Effective mass along ∇x from the ground state's density, in a face-centred cubic lattice with space group Fm3̄m

In the infinite continuum, H = −∇² + (∇²√ρ)/√ρ has ground state √ρ, where

ρ = 1 + 0.7 C₁ + 0.3 C₂ + 0.15 C₃
C₁ = cos x cos y cos z
C₂ = cos 2x + cos 2y + cos 2z
C₃ = cos(2x + 2y) + cos(2x − 2y) + cyclic

For small k along ∇x the lowest band is φ|k|². Bound φ = m/m*, which is also a mean-field condensate's superfluid fraction at this density. “+ cyclic” adds the two images, under x → y → z → x, of all the terms before it in its sum.

Bounds are rounded outwards (lower ones down, upper ones up). Percentages come from the printed numbers.

For periodic u, the state √ρ exp(iκ(x + u)) has energy κ²J, where J = ⟨ρ|∇(x + u)|²⟩ is a mean over the cell. The best u is exact to order κ², so φ = min J. Subdivision and a term-by-term estimate prove 0.39 ≤ ρ ≤ 3.5, so φ ≥ 0.39. By Cauchy–Schwarz, any conserved current also gives a lower bound. A uniform one gives φ ≥ 1/⟨1/ρ⟩ ≥ 0.83, and straight streamlines (Leggett) the mean of each line's harmonic mean, φ ≥ 0.89. At fixed x, ρ averages to 1 + 0.3 cos 2x, so the best u(x) gives the harmonic mean of that, φ ≤ 0.954.

Any u has a residual r = ∇·ρ∇(x + u), and correcting it would lower J by exactly ⟨r (−∇·ρ∇)⁻¹ r⟩. Replacing ρ there by its extremes puts the minimum between J − R/0.39 and J − R/3.5, where R = ⟨r (−∇²)⁻¹ r⟩. These 14 waves are needed, with −∇²f = tf:

wave | t | mean square
f₁ = sin x cos y cos z | 3 | 1/8
f₂ = sin 2x | 4 | 1/2
f₃ = sin 2x cos 2y + sin 2x cos 2z | 8 | 1/2
f₄ = sin 3x cos y cos z | 11 | 1/8
f₅ = sin x cos 3y cos z + sin x cos y cos 3z | 11 | 1/4
f₆ = sin 2x cos 2y cos 2z | 12 | 1/8
f₇ = sin 4x | 16 | 1/2
f₈ = sin 3x cos 3y cos z + sin 3x cos y cos 3z | 19 | 1/4
f₉ = sin x cos 3y cos 3z | 19 | 1/8
f₁₀ = sin 4x cos 2y + sin 4x cos 2z | 20 | 1/2
f₁₁ = sin 2x cos 4y + sin 2x cos 4z | 20 | 1/2
f₁₂ = sin 4x cos 2y cos 2z | 24 | 1/8
f₁₃ = sin 2x cos 4y cos 2z + sin 2x cos 2y cos 4z | 24 | 1/4
f₁₄ = sin 4x cos 4y + sin 4x cos 4z | 32 | 1/2

∇x·∇C₁ = −f₁, ∇x·∇C₂ = −2 f₂ and ∇x·∇C₃ = −4 f₃. So u = 0 has r = −0.7 f₁ − 0.6 f₂ − 0.6 f₃ and R = 0.7²×(1/8)/3 + 0.6²×(1/2)/4 + 0.6²×(1/2)/8 ≈ 0.08792, giving 0.774 ≤ φ ≤ 0.975, which gains nothing from below. Next vary u in f₁, f₂ and f₃.

−∇·(C₁∇f₁) = (1/4) f₂ + (1/2) f₃ + (3/4) f₆
−∇·(C₂∇f₁) = (1/2) f₁ + (5/2) f₄ + (5/2) f₅
−∇·(C₃∇f₁) = (1/2) f₁ + 3 f₄ + (7/2) f₈ + (7/2) f₉
−∇·(C₁∇f₂) = f₁ + 3 f₄
−∇·(C₂∇f₂) = 4 f₃ + 4 f₇
−∇·(C₃∇f₂) = 8 f₆ + 8 f₁₀
−∇·(C₁∇f₃) = 2 f₁ + 4 f₄ + 2 f₅ + 3 f₈
−∇·(C₂∇f₃) = 4 f₂ + 16 f₆ + 6 f₁₀ + 6 f₁₁
−∇·(C₃∇f₃) = 4 f₃ + 8 f₇ + 24 f₁₂ + 12 f₁₃ + 8 f₁₄

With coefficients c₁, c₂ and c₃, J = 1 + 0.175 c₁ + 0.6 c₂ + 0.6 c₃ + 0.403125 c₁² + 0.175 c₁c₂ + 0.35 c₁c₃ + 2 c₂² + 1.2 c₂c₃ + 4.3 c₃². Near its minimum, u = −0.17 f₁ − 0.13 f₂ − 0.04 f₃ has J ≈ 0.9331 and
r = −0.00475 f₁ − 0.00225 f₂ − 0.0405 f₃ + 0.589 f₄ + 0.1835 f₅ + 0.43725 f₆ + 0.204 f₇ + 0.17325 f₈ + 0.08925 f₉ + 0.228 f₁₀ + 0.072 f₁₁ + 0.144 f₁₂ + 0.072 f₁₃ + 0.048 f₁₄.
Then R ≈ 0.0102 (its largest parts being 39% from f₄, 20% from f₆ and 13% from f₇), so 0.906 ≤ φ ≤ 0.931. The best u has the symmetry of ∇x·∇ρ, and all such waves up to a cutoff give:

symmetrized waves in u | J ≤ | φ ≥ | φ ≤ | width/(1 − φ) | time
3 with t ≤ 8 | 0.933 | 0.905 | 0.930 | 33% | 0.8 ms
7 with t ≤ 16 | 0.9258 | 0.9230 | 0.9255 | 3.3% | 0.4 ms
16 with t ≤ 27 | 0.92491 | 0.92452 | 0.92487 | 0.47% | 0.4 ms
36 with t ≤ 52 | 0.924740 | 0.924721 | 0.924738 | 0.023% | 0.7 ms
83 with t ≤ 99 | 0.92473219 | 0.92473144 | 0.92473210 | 0.00088% | 6 ms

So 1.08139427 ≤ m*/m ≤ 1.08139505. Second order in ρ − 1 gives 1 − 0.08792, which is provably too low, by about 17% of 1 − φ.

Changing the modulation gives:

ρ | second order | certified φ
1 + 0.35 C₁ + 0.15 C₂ + 0.075 C₃ | 0.9780 | [0.9803, 0.9804]
1 + 0.3 C₂ + 0.15 C₃ | 0.9325 | [0.9397, 0.9398]
1 + 0.7 C₁ + 0.15 C₃ | 0.9571 | [0.9618, 0.9619]
1 + 0.7 C₁ + 0.3 C₂ | 0.9346 | [0.9334, 0.9335]